Handy–Bessis bounds for the well 0.1x¹⁰ + 4x⁶ + 2x⁴

A particle on the whole line has H = ½p² + V, with V = 0.1x¹⁰ + 4x⁶ + 2x⁴ and ħ = m = 1. Bound the lowest level, E₀.

Bounds, including derived ones, are rounded outwards (lower ones down, upper ones up). Widths come from the printed numbers.

The lowest state has no node, so μₜ = ∫xᵗψ dx are the moments of a positive measure. For a test function h, (H − E)h = R with
  R = −0.5h″ + (0.1x¹⁰ + 4x⁶ + 2x⁴ − E)h.
At E = E₀, ∫Rψ dx = 0. Taking h = xᵗ for even t gives
  0.1μₜ₊₁₀ + 4μₜ₊₆ + 2μₜ₊₄ − Eμₜ − 0.5t(t − 1)μₜ₋₂ = 0
With μ₀ = 1, in terms of E, μ₂, μ₄, μ₆ and μ₈,
  μ₁₀ = 10E − 20μ₄ − 40μ₆
  μ₁₂ = 10 + 10Eμ₂ − 20μ₆ − 40μ₈
  μ₁₄ = −400E + 60μ₂ + 800μ₄ + 10Eμ₄ + 1600μ₆ − 20μ₈
  μ₁₆ = −400 − 200E − 400Eμ₂ + 550μ₄ + 1600μ₆ + 10Eμ₆ + 1600μ₈
  μ₁₈ = −200 + 16000E − 2400μ₂ − 200Eμ₂ − 32000μ₄ − 400Eμ₄ − 63320μ₆ + 1600μ₈ + 10Eμ₈

Their Hankel matrix must be positive. For instance,
  μ₆μ₁₀ − μ₈² = 10Eμ₆ − 20μ₄μ₆ − 40μ₆² − μ₈² ≥ 0
  μ₈μ₁₂ − μ₁₀² = −100E² + 400Eμ₄ + 800Eμ₆ + 10μ₈ + 10Eμ₂μ₈ − 400μ₄² − 1600μ₄μ₆ − 1600μ₆² − 20μ₆μ₈ − 40μ₈² ≥ 0
Where that fails, some h has R > 0, which the integral above forbids at E₀. At E = 0.9,
  h = x⁴ − 3.5x² + 3.5
  h″ = 12x² − 7
  R = 0.1x¹⁴ − 0.35x¹² + 4.35x¹⁰ − 12x⁸ + 7x⁶ + 6.1x⁴ − 2.85x² + 0.35
R is positive, with minimum 0.062 at x ≈ ±0.441. As h > 0 too, the local energy E + R/h exceeds E, and E₀ > 0.9 (Barta).
At E = 1.4,
  h = x⁶ − 7x⁴ + 17x² − 12.6
  h″ = 30x⁴ − 84x² + 34
  R = 0.1x¹⁶ − 0.7x¹⁴ + 5.7x¹² − 27.26x¹⁰ + 54x⁸ − 17.8x⁶ − 30.4x⁴ + 18.2x² + 0.64
R is positive, with minimum 0.64 at x = 0. Here h changes sign at x ≈ ±1.16. Kept only where h < 0, so that hR < 0, the test function is a trial state of energy below E, so E₀ < 1.4.
The table has the best bounds found as more moments are used, each with an exactly checked h. Diagonalization guides the search for E. The interval's width is relative to the first excitation energy, E₁ − E₀ ≈ 3.04.

moments up to | largest parity block | E₀ | width | seconds
x¹⁰ | 3 | ≥ −0.1 | — | 0.02
x¹² | 4 | ≥ −0.1 | — | 0.02
x¹⁴ | 4 | ≥ 0.98 | — | 0.03
x¹⁶ | 5 | [0.99, 1.30] | 0.10 | 0.03
x²⁰ | 6 | [1.105, 1.152] | 0.015 | 0.04
x²⁴ | 7 | [1.110, 1.1218] | 0.0039 | 0.05
x²⁸ | 8 | [1.11970, 1.1208] | 3.6×10⁻⁴ | 0.07
x³² | 9 | [1.120021, 1.120102] | 2.7×10⁻⁵ | 0.09
x⁴⁰ | 11 | [1.12005396, 1.1200557] | 5.7×10⁻⁷ | 0.1

Any positive factor may multiply both the measure and the test function, which changes the recursion. With moments up to x¹⁶, and factors scaled to the diagonalized state's size:

factor | E₀ | width
exp(−0.6x²) | [1.082, 1.40] | 0.10
exp(−1.6x²) | [0.99, 1.18] | 0.063
exp(−4x²) | [1.085, 1.47] | 0.13
exp(−0.7x⁴) | [0.90, 1.20] | 0.099
exp(−2x⁴) | ≤ 1.38 | —
exp(−5x⁴) | ≤ 1.8 | —

With the factor exp(−1.6x²),
  R = −0.5h″ + 3.2xh′ + (0.1x¹⁰ + 4x⁶ + 2x⁴ − 5.12x² + 1.6 − E)h
  0.1μₜ₊₁₀ + 4μₜ₊₆ + 2μₜ₊₄ − 5.12μₜ₊₂ + [1.6(2t + 1) − E]μₜ − 0.5t(t − 1)μₜ₋₂ = 0
At E = 1.11,
  h = x⁸ − 2.3x⁶ − 1.6x⁴ + 2.86x² + 5.9
  h′ = 8x⁷ − 13.8x⁵ − 6.4x³ + 5.72x
  h″ = 56x⁶ − 69x⁴ − 19.2x² + 5.72
  R = 0.1x¹⁸ − 0.23x¹⁶ + 3.84x¹⁴ − 6.914x¹² − 15.53x¹⁰ + 46.106x⁸ − 35.775x⁶ + 10.3928x⁴ − 0.9026x² + 0.031
R is positive, with minimum 0.0071 at x ≈ ±0.246. Also h > 0, so E₀ > 1.11.
At E = 1.2,
  h = x⁶ + 5x⁴ − 4.6x² − 10
  h′ = 6x⁵ + 20x³ − 9.2x
  h″ = 30x⁴ + 60x² − 9.2
  R = 0.1x¹⁶ + 0.5x¹⁴ + 3.54x¹² + 21x¹⁰ − 13.52x⁸ − 55.2x⁶ + 54.552x⁴ − 10.08x² + 0.6
R is positive, with minimum 0.076 at x ≈ ±0.335. Here h changes sign at x ≈ ±1.27, so E₀ < 1.2.

moments up to | E₀ with this factor | width | seconds
x¹⁰ | ≥ 0.03 | — | 0.02
x¹² | [0.86, 2.1] | 0.41 | 0.02
x¹⁴ | [0.86, 1.21] | 0.12 | 0.03
x¹⁶ | [0.99, 1.18] | 0.063 | 0.03
x²⁰ | [1.113, 1.132] | 0.0063 | 0.03
x²⁴ | [1.1192, 1.1209] | 5.6×10⁻⁴ | 0.04
x²⁸ | [1.11991, 1.120104] | 6.4×10⁻⁵ | 0.05
x³² | [1.1200516, 1.120076] | 8.0×10⁻⁶ | 0.06
x⁴⁰ | [1.12005432, 1.12005459] | 8.9×10⁻⁸ | 0.1

Perturbation theory about the oscillator 5.12x², whose lowest state is exp(−1.6x²), multiplies that state by 1 + h₁ + h₂ + …, with
  h₁ = (418590993x² − 412496400x⁴ − 217779200x⁶ − 5529600x⁸ − 3145728x¹⁰)/1006632960
Its partial sums, of the terms as rounded, compare with the best bounds on E₀ as follows.

order | energy term | sum | (sum − nearer bound)/(E₁ − E₀)
0 and 1 | ≈ 1.1842 | 1.1842 | 0.021
2 | ≈ −0.2094 | 0.9748 | −0.048
3 | ≈ 1.1979 | 2.1727 | 0.35
4 | ≈ −15.9702 | −13.7975 | −4.9
5 | ≈ 425.1084 | 411.3109 | 130

Let E* be the lowest level for odd states. With test functions x exp(−1.6x²) h,
  R = −0.5h″ + (3.2x − x⁻¹)h′ + (0.1x¹⁰ + 4x⁶ + 2x⁴ − 5.12x² + 4.8 − E)h
  0.1μₜ₊₁₀ + 4μₜ₊₆ + 2μₜ₊₄ − 5.12μₜ₊₂ + [1.6(2t + 3) − E]μₜ − 0.5t(t + 1)μₜ₋₂ = 0
  μ₁₀ = −48 + 10E + 51.2μ₂ − 20μ₄ − 40μ₆
  μ₁₂ = 30 − 112μ₂ + 10Eμ₂ + 51.2μ₄ − 20μ₆ − 40μ₈
  μ₁₄ = 1920 − 400E − 1948μ₂ + 624μ₄ + 10Eμ₄ + 1651.2μ₆ − 20μ₈
At E = 4.1,
  h = x⁸ − 1.5x⁶ − 3x⁴ + 1.8x² + 8.2
  h′ = 8x⁷ − 9x⁵ − 12x³ + 3.6x
  h″ = 56x⁶ − 45x⁴ − 36x² + 3.6
  R = 0.1x¹⁸ − 0.15x¹⁶ + 3.7x¹⁴ − 3.82x¹² − 19.3x¹⁰ + 35.18x⁸ − 14.09x⁶ − 1.816x⁴ + 0.796x² + 0.34
R is positive, with minimum 0.081 at x ≈ ±0.732. Also h > 0, so E* > 4.1.
At E = 4.4,
  h = x⁸ − 30x⁶ + 400x⁴ − 140x² − 700
  h′ = 8x⁷ − 180x⁵ + 1600x³ − 280x
  h″ = 56x⁶ − 900x⁴ + 4800x² − 280
  R = 0.1x¹⁸ − 3x¹⁶ + 44x¹⁴ − 132x¹² + 1464.88x¹⁰ + 419.6x⁸ − 5752x⁶ + 5226.8x⁴ − 1368x² + 140
R is positive, with minimum 30 at x ≈ ±0.432. Here h changes sign at x ≈ ±1.27, so E* < 4.4.
Moments up to x⁴⁰ put E* in [4.16448575, 4.16448648], and E* − E₀ in [3.04443116, 3.04443216].